A sum of squares for a Heisenberg magnet on a graph of eight sites and eight bonds

Site i has spin sᵢ and spin vector Sᵢ (ħ = 1). Enclose the lowest eigenvalue E₀ of
  (a) H = S₁·S₂ + S₂·S₃ + S₃·S₄ + S₃·S₅ + S₄·S₆ + S₅·S₆ + S₅·S₇ + S₇·S₈, with all spins 1/2
  (b) H = 2S₁·S₂ + 2S₂·S₃ + 2S₃·S₄ + S₃·S₅ + S₄·S₆ + 2S₅·S₆ + 2S₅·S₇ + 2S₇·S₈, with all spins 1/2

Bounds are rounded outwards (lower ones down, upper ones up). Percentages come from the rounded numbers as printed.

(a) The aim is to write the energy as a constant plus squares A†A, whose means cannot be negative. Write [i j] for 4Sᵢ·Sⱼ. For spins ½, [i j]² = 3 − 2[i j] and [i j][j k] + [j k][i j] = 2[i k]. H is unchanged by the site permutation (1 8)(2 7)(3 5)(4 6). Average the ground state over the group that this generates, and write ≃ between operators that then have equal means. Let K = 4H ≃ 2[1 2] + 2[2 3] + 2[3 4] + [3 5] + [4 6], and take
  A₁ = 4 + 3[5 7] + 5[5 8] + 2[7 8]
    A₁² = 130 + 26[5 7] + 2[5 8] + 38[7 8] ≃ 130 + 26[2 3] + 2[1 3] + 38[1 2]
  A₂ = 8 + [2 3] + 2[3 4] + 2[3 5] + [3 6]
    A₂² = 94 + 14[2 3] + 24[3 4] + 24[3 5] + 14[3 6] + 4[2 4] + 4[2 5] + 2[2 6] + 8[4 5] + 4[4 6] + 4[5 6] ≃ 94 + 14[2 3] + 28[3 4] + 24[3 5] + 22[3 6] + 4[2 4] + 4[2 5] + 2[2 6] + 4[4 6]
  A₃ = 5 − [3 6] + [4 6] + [5 6]
    A₃² = 34 − 12[3 6] + 8[4 6] + 8[5 6] − 2[3 4] − 2[3 5] + 2[4 5] ≃ 34 − 10[3 6] + 8[4 6] + 6[3 4] − 2[3 5]
Let W = A₁² + A₂² + 2A₃², and compare it with the energy term by term:
operator | coefficient in W | in 20K
[1 2] | 38 | 40
[2 3] | 26 + 14 = 40 | 40
[3 4] | 28 + 2·6 = 40 | 40
[3 5] | 24 + 2·(−2) = 20 | 20
[4 6] | 4 + 2·8 = 20 | 20
[1 3] | 2 | 0
[3 6] | 22 + 2·(−10) = 2 | 0
[2 4] | 4 | 0
[2 5] | 4 | 0
[2 6] | 2 | 0
1 | 130 + 94 + 2·34 = 292 | 0
So 20K ≃ W − 292 + 2[1 2] − 2[1 3] − 2[3 6] − 4[2 4] − 4[2 5] − 2[2 6]. As ⟨W⟩ ≥ 0 and each bracket is −3 or 1, 4E₀ ≥ (−292 − 6 − 2 − 2 − 4 − 4 − 2)/20 = −78/5 = −15.6.

For an upper bound, take 4a + 4b + 2c − d, where a = (1,2)(3,4)(5,6)(7,8), b = (1,2)(3,5)(4,6)(7,8), c = (1,8)(2,3)(4,6)(5,7), d = (1,3)(2,7)(4,6)(5,8) are products of singlets (↑↓ − ↓↑)/√2. Between two of them, Sᵢ·Sⱼ is −3/4 or 3/4 times the overlap if their bonds link i to j in an odd or even number of steps, and otherwise 0. So
  ⟨a|H|a⟩ = (3/4)(−1 − 1 − 1 − 1) = −3
  ⟨a|b⟩ = 1/2, ⟨a|H|b⟩ = (3/8)(−1 − 1 − 1 − 1 − 1 − 1) = −9/4
  ⟨a|c⟩ = 1/8, ⟨a|H|c⟩ = (3/32)(−1 − 1 − 1 − 1 − 1 − 1 − 1 − 1) = −3/4
  ⟨a|d⟩ = 1/8, ⟨a|H|d⟩ = (3/32)(−1 + 1 − 1 − 1 − 1 − 1 + 1 − 1) = −3/8
  ⟨b|H|b⟩ = (3/4)(−1 − 1 − 1 − 1) = −3
  ⟨b|c⟩ = 1/4, ⟨b|H|c⟩ = (3/16)(−1 − 1 − 1 − 1 − 1 − 1) = −9/8
  ⟨b|d⟩ = 1/4, ⟨b|H|d⟩ = (3/16)(−1 + 1 − 1 − 1 + 1 − 1) = −3/8
  ⟨c|H|c⟩ = (3/4)(−1 − 1 − 1) = −9/4
  ⟨c|d⟩ = 1/4, ⟨c|H|d⟩ = (3/16)(1 − 1 − 1 − 1 − 1 + 1) = −3/8
  ⟨d|H|d⟩ = (3/4)(−1) = −3/4
and ⟨H⟩ = [16·(−3) + 32·(−9/4) + 16·(−3/4) − 8·(−3/8) + 16·(−3) + 16·(−9/8) − 8·(−3/8) + 4·(−9/4) − 4·(−3/8) − 3/4]/[16 + 32·(1/2) + 16·(1/8) − 8·(1/8) + 16 + 16·(1/4) − 8·(1/4) + 4 − 4·(1/4) + 1] = −801/220 ≤ −3.6409.

Hence −3.9 ≤ E₀ ≤ −3.6409, a gap of 7.1% of the trial energy's depth below the spectrum's mean (at 0). Numerically (uncertified) E₀ ≈ −3.7059, so the lower bound has 75% of the slack.

(b) Average as before. Let K = 4H ≃ 4[1 2] + 4[2 3] + 4[3 4] + [3 5] + [4 6], and take
  A₁ = 11 + [3 5] + 3[5 6] + 2[5 7]
    A₁² = 163 + 20[3 5] + 48[5 6] + 36[5 7] + 6[3 6] + 4[3 7] + 12[6 7] ≃ 163 + 20[3 5] + 48[3 4] + 36[2 3] + 6[3 6] + 4[2 5] + 12[2 4]
  A₂ = 6 + 2[3 4] + [4 6]
    A₂² = 51 + 16[3 4] + 10[4 6] + 4[3 6]
  A₃ = 7 + 2[1 2] + [2 3]
    A₃² = 64 + 20[1 2] + 12[2 3] + 4[1 3]
Let W = 3A₁² + 6A₂² + 11A₃²:
operator | in W | in 60K
[1 2] | 11·20 = 220 | 240
[2 3] | 3·36 + 11·12 = 240 | 240
[3 4] | 3·48 + 6·16 = 240 | 240
[3 5] | 3·20 = 60 | 60
[4 6] | 6·10 = 60 | 60
[3 6] | 3·6 + 6·4 = 42 | 0
[2 5] | 3·4 = 12 | 0
[2 4] | 3·12 = 36 | 0
[1 3] | 11·4 = 44 | 0
1 | 3·163 + 6·51 + 11·64 = 1499 | 0
So 60K ≃ W − 1499 + 20[1 2] − 42[3 6] − 12[2 5] − 36[2 4] − 44[1 3]. Thus 4E₀ ≥ (−1499 − 60 − 42 − 12 − 36 − 44)/60 = −1693/60 ≥ −28.2167.

For an upper bound, take 2a + b + c − d, where a = (1,2)(3,4)(5,6)(7,8), b = (1,2)(3,4)(5,7)(6,8), c = (1,2)(3,5)(4,6)(7,8), d = (1,4)(2,3)(5,6)(7,8). So
  ⟨a|H|a⟩ = (3/4)(−2 − 2 − 2 − 2) = −6
  ⟨a|b⟩ = 1/2, ⟨a|H|b⟩ = (3/8)(−2 − 2 − 2 − 2 − 2) = −15/4
  ⟨a|c⟩ = 1/2, ⟨a|H|c⟩ = (3/8)(−2 − 2 − 1 − 1 − 2 − 2) = −15/4
  ⟨a|d⟩ = −1/2, ⟨a|H|d⟩ = (−3/8)(−2 − 2 − 2 − 2 − 2) = 15/4
  ⟨b|H|b⟩ = (3/4)(−2 − 2 − 2) = −9/2
  ⟨b|c⟩ = 1/4, ⟨b|H|c⟩ = (3/16)(−2 − 2 − 1 − 1 − 2 − 2 − 2) = −9/4
  ⟨b|d⟩ = −1/4, ⟨b|H|d⟩ = (−3/16)(−2 − 2 − 2 − 2 − 2 − 2) = 9/4
  ⟨c|H|c⟩ = (3/4)(−2 − 1 − 1 − 2) = −9/2
  ⟨c|d⟩ = −1/4, ⟨c|H|d⟩ = (−3/16)(−2 − 2 − 2 − 1 − 1 − 2 − 2) = 9/4
  ⟨d|H|d⟩ = (3/4)(−2 − 2 − 2) = −9/2
and ⟨H⟩ = [4·(−6) + 4·(−15/4) + 4·(−15/4) − 4·(15/4) − 9/2 + 2·(−9/4) − 2·(9/4) − 9/2 − 2·(9/4) − 9/2]/[4 + 4·(1/2) + 4·(1/2) − 4·(−1/2) + 1 + 2·(1/4) − 2·(−1/4) + 1 − 2·(−1/4) + 1] = −192/29 ≤ −6.6206.

Hence −7.0542 ≤ E₀ ≤ −6.6206, a gap of 6.5% of the trial energy's depth below the spectrum's mean (at 0). Numerically E₀ ≈ −6.6870, so the lower bound has 85% of the slack.